Sturmian bounds for He₄H₂⁹⁺ as a piece of the face-centred cubic lattice

Nuclei 1–6, of charges 2, 2, 1, 1, 2, 2, are fixed at (0,1,2), (1,0,0), (1,1,1), (2,2,1), (2,3,0) and (3,2,2), in units of 1.5/√2. An electron in ℝ³, at distances r₁, …, r₆ from them, has H = −½Δ − 2/r₁ − 2/r₂ − 1/r₃ − 1/r₄ − 2/r₅ − 2/r₆ in atomic units. We enclose its ground energy E.

Bounds are rounded outwards (lower ones down, upper ones up), and the ratios Mv/v up for E's lower bound and down for its upper one. Gaps and percentages of −E come from the printed bounds.

The point group D₂ makes the sites within {1,2,5,6} and {3,4} equivalent. The table gives the distances Rᵢⱼ, the potential of the other charges Zⱼ, and ⟨H⟩ (rounded up) in each nucleus's own 1s orbital. Distances, overlaps and matrices are shown rounded, but used unrounded.
site | to 1 | to 2 | to 3 | to 4 | to 5 | to 6 | Σ Zⱼ/Rᵢⱼ | 1s energy
1 | 0 | 2.60 | 1.5 | 2.60 | 3.67 | 3.35 | 2.96 | −4.95
3 | 1.5 | 1.5 | 0 | 1.5 | 2.60 | 2.60 | 4.87 | −4.92
Site 1 gives E ≤ −4.95, and merging all 10 units of charge gives E ≥ −50.

In the inner product of −½Δ + k²/2, k/rᵢ = Σₙ Pᵢₙ/n, where Pᵢₙ projects on the n² Sturmians of shell n about site i (hydrogen orbitals, all with exponent k). So H ≥ −k²/2 exactly when K = Σ ZᵢPᵢₙ/n is at most k (Birman–Schwinger). Past shell N, replacing 1/n by 1/(N+1) raises K and gives a lower bound on E, while replacing it by 0 gives an upper bound. As Σₙ Pᵢₙ = 1, either leaves a finite matrix.

For N = 1, K ≤ 5 + ½Σ ZᵢPᵢ₁, and that sum's nonzero eigenvalues are those of Mᵢⱼ = S(Rᵢⱼ)Zⱼ, with the overlap S(R) = (1+kR)e^(−kR). For a positive v, the top one lies between the least and greatest (Mv)ᵢ/vᵢ (Collatz–Wielandt). At k = 6.1, S(1.5) = 0.0011 and the rest are under 0.0005. With v = 1 the greatest ratio is 2.002. So K ≤ 5 + 2.002/2 ≤ 6.1, and E ≥ −18.605.
For the upper bound, K ≥ Σ ZᵢPᵢ₁. At k = 2.15, S(1.5) = 0.168, S(2.60) = 0.025, S(3.35) = 0.0061 and S(3.67) = 0.0033. Here are M, with its columns summed over equivalent sites, and a v:
M | 1,2,5,6 | 3,4 | v | Mv/v
1 | 2.068 | 0.193 | 2 | 2.164
3 | 0.771 | 1.168 | 1 | 2.709
So K reaches 2.164 ≥ 2.15, and E ≤ −2.31125.

More shells, with k tuned, give these bounds in interval arithmetic. Only functions invariant under D₂ are needed, as the ground state is positive.
N | functions | tail 10/(N+1) | lower | upper | gap/(−E) | time
1 | 2 | 5 | −18.1 | −2.4 | 285% | 20 ms
2 | 8 | 10/3 | −10.9 | −2.9 | 145% | 30 ms
3 | 22 | 5/2 | −8.05 | −3.81 | 77% | 20 ms
4 | 46 | 2 | −6.66 | −4.57 | 38% | 20 ms
6 | 138 | 10/7 | −5.73 | −5.31 | 7.6% | 70 ms
8 | 308 | 10/9 | −5.60 | −5.45 | 2.7% | 0.2 s
12 | 978 | 10/13 | −5.546 | −5.502 | 0.80% | 1.6 s
15 | 1864 | 5/8 | −5.537 | −5.514 | 0.42% | 8.1 s
From N = 8 to 15 the gap falls like N^−3.0. The upper bound passes site 1's −4.95 by N = 6. An uncertified Ritz calculation in 330 Gaussians gives −5.528.

A cut only misprices the weight beyond it. Here, uncertified, are the N = 15 trial state's weights ⟨Pᵢₙ⟩ in percent, the Gaussians' ⟨1/rᵢ⟩ = −∂E/∂Zᵢ, and the same derivative of the N = 2 lower bound.
site | n=1 | 2 | 3 | 4 | 5 | 6 | n>6 | ⟨1/rᵢ⟩ | at N=2
1 | 8.4 | 8.2 | 13.6 | 20.1 | 19.1 | 12.8 | 17.8 | 0.607 | 2.33
3 | 19.3 | 25.0 | 20.3 | 17.5 | 9.1 | 2.7 | 6.1 | 0.903 | 1.56
So ⟨−½Δ⟩ ≈ −5.528 + 8×0.607 + 2×0.903 ≈ 1.1. Cutting only some sites from 8 shells to 2 drops the lower bound from −5.593 to −9.245 for {1,2,5,6} (66% of −E) and −6.041 for {3,4} (8.1%).

Taking one nucleus away, with the others fixed, releases its repulsion less the rise in E:
removed | N | new E | repulsion lost | net energy released
1 | 8 | [−4.82, −4.67] | [5.923, 5.924] | [5.05, 5.23]
3 | 10 | [−4.95, −4.84] | [4.872, 4.873] | [4.17, 4.31]
Losing nucleus 1 provably releases most among these.